Testing the largest local energy for a well between two plateaus

(a) A particle on the line has H = −d²/dx² + V with V = 4 tanh⁴x − tanh x (ħ²/2m = 1). E₀ is its lowest energy. Put t = tanh x ∈ (−1, 1), so that t′ = 1 − t² and V = 4t⁴ − t, which tends to 5 on the left and 3 on the right. Let φ > 0 have −φ′/φ = W, where W = 3/2 − 3t. Prove or refute the claim E₀ ≤ sup Hφ/φ.
(b) A particle on the line has H = −d²/dx² + V with V = 4 tanh⁴x − 2 tanh x (ħ²/2m = 1). Put t = tanh x ∈ (−1, 1), so that t′ = 1 − t² and V = 4t⁴ − 2t, which tends to 6 on the left and 2 on the right. The rest is as in (a).

Bounds are rounded outwards (lower ones down, upper ones up). Gaps and percentages come from the rounded numbers as printed.

(a) The local energy is U = Hφ/φ = V + W′ − W². Here
  W′ = 3t² − 3 and W² = 9t² − 9t + 9/4
  U = 4t⁴ − 6t² + 8t − 21/4
  3/4 − U = −4t⁴ + 6t² − 8t + 6 = (1 − t)[(t − 1/4)²(4t + 6) + (3t/4 + 45/8)] ≥ 0
so sup U ≤ 3/4 = 0.75. That would bound E₀ if φ were a trial state, but it is not normalizable.

The other half of Barta's inequality, E₀ ≥ inf U, holds for any other W too, and needs no decay. With W = kt³ + bt + a, U = −k²t⁶ + (−2bk − 3k + 4)t⁴ − 2akt³ + (−b² − b + 3k)t² − (2ab + 1)t + b − a², and inf U is largest near a = −0.370, b = 1.10 and k = 0.574. For W = 3t³/5 + 21t/20 − 7/20,
  W′ = −9t⁴/5 + 3t²/4 + 21/20 and W² = 9t⁶/25 + 63t⁴/50 − 21t³/50 + 441t²/400 − 147t/200 + 49/400
  U = −9t⁶/25 + 47t⁴/50 + 21t³/50 − 141t²/400 − 53t/200 + 371/400
  U − 63/80 = (t − 1/2)²[(t + 1)[(t + 2/3)²(12/25 − 9t/25) + (19t/100 + 89/300)] + 1/20] + t²/10 ≥ 0
so E₀ ≥ 63/80 > 0.787. That exceeds 3/4, so the claim is false.

Upper bound. Take ψ = χ = e^(x/3) (sech x)^(4/3), so that ψ′/χ = 1/3 − 4t/3. Averaging over the normalized χ², (n + 8/3)⟨tⁿ⁺¹⟩ = n⟨tⁿ⁻¹⟩ + (2/3)⟨tⁿ⟩, so ⟨t⟩ = 1/4, ⟨t²⟩ = 7/22 and ⟨t⁴⟩ = 244/1309. Then
  kinetic = ⟨16t²/9 − 8t/9 + 1/9⟩ = 56/99 − 2/9 + 1/9 = 5/11
  potential = ⟨4t⁴ − t⟩ = 976/1309 − 1/4 = 2595/5236
and E₀ ≤ 5/11 + 2595/5236 = 4975/5236 < 0.951.

So 0.787 ≤ E₀ ≤ 0.951, a gap of 13% of the zero-point energy (1.23). Numerically (uncertified) E₀ ≈ 0.9318. On the same scale the lower bound misses it by 12%, and the upper by 1.6%.

(b) Here
  W′ = 3t² − 3 and W² = 9t² − 9t + 9/4
  U = 4t⁴ − 6t² + 7t − 21/4
  −1/4 − U = −4t⁴ + 6t² − 7t + 5 = (1 − t)[(t − 1/4)²(4t + 6) + (3t/4 + 37/8)] ≥ 0
so sup U ≤ −1/4 = −0.25. That would bound E₀ if φ were a trial state, but it is not normalizable.

With W = at², U = (4 − a²)t⁴ − 2at³ + (2a − 2)t, and inf U is largest near a = 1.08. For W = t²,
  W′ = 2t − 2t³ and W² = t⁴
  U = 3t⁴ − 2t³
  U + 1/16 = 3t⁴ − 2t³ + 1/16 = (t − 1/2)²[3(t + 1/6)² + 1/6] ≥ 0
so E₀ ≥ −1/16 > −0.07. That exceeds −1/4, so the claim is false.

Upper bound. Take ψ = χ = e^(2x/3) (sech x)^(5/3), so that ψ′/χ = 2/3 − 5t/3. Averaging over the normalized χ², (n + 10/3)⟨tⁿ⁺¹⟩ = n⟨tⁿ⁻¹⟩ + (4/3)⟨tⁿ⟩, so ⟨t⟩ = 2/5, ⟨t²⟩ = 23/65 and ⟨t⁴⟩ = 269/1235. Then
  kinetic = ⟨25t²/9 − 20t/9 + 4/9⟩ = 115/117 − 8/9 + 4/9 = 7/13
  potential = ⟨4t⁴ − 2t⟩ = 1076/1235 − 4/5 = 88/1235
and E₀ ≤ 7/13 + 88/1235 = 753/1235 < 0.61.

So −0.07 ≤ E₀ ≤ 0.61, a gap of 51% of the zero-point energy (1.34). Numerically (uncertified) E₀ ≈ 0.590. On the same scale the lower bound misses it by 49%, and the upper by 1.5%.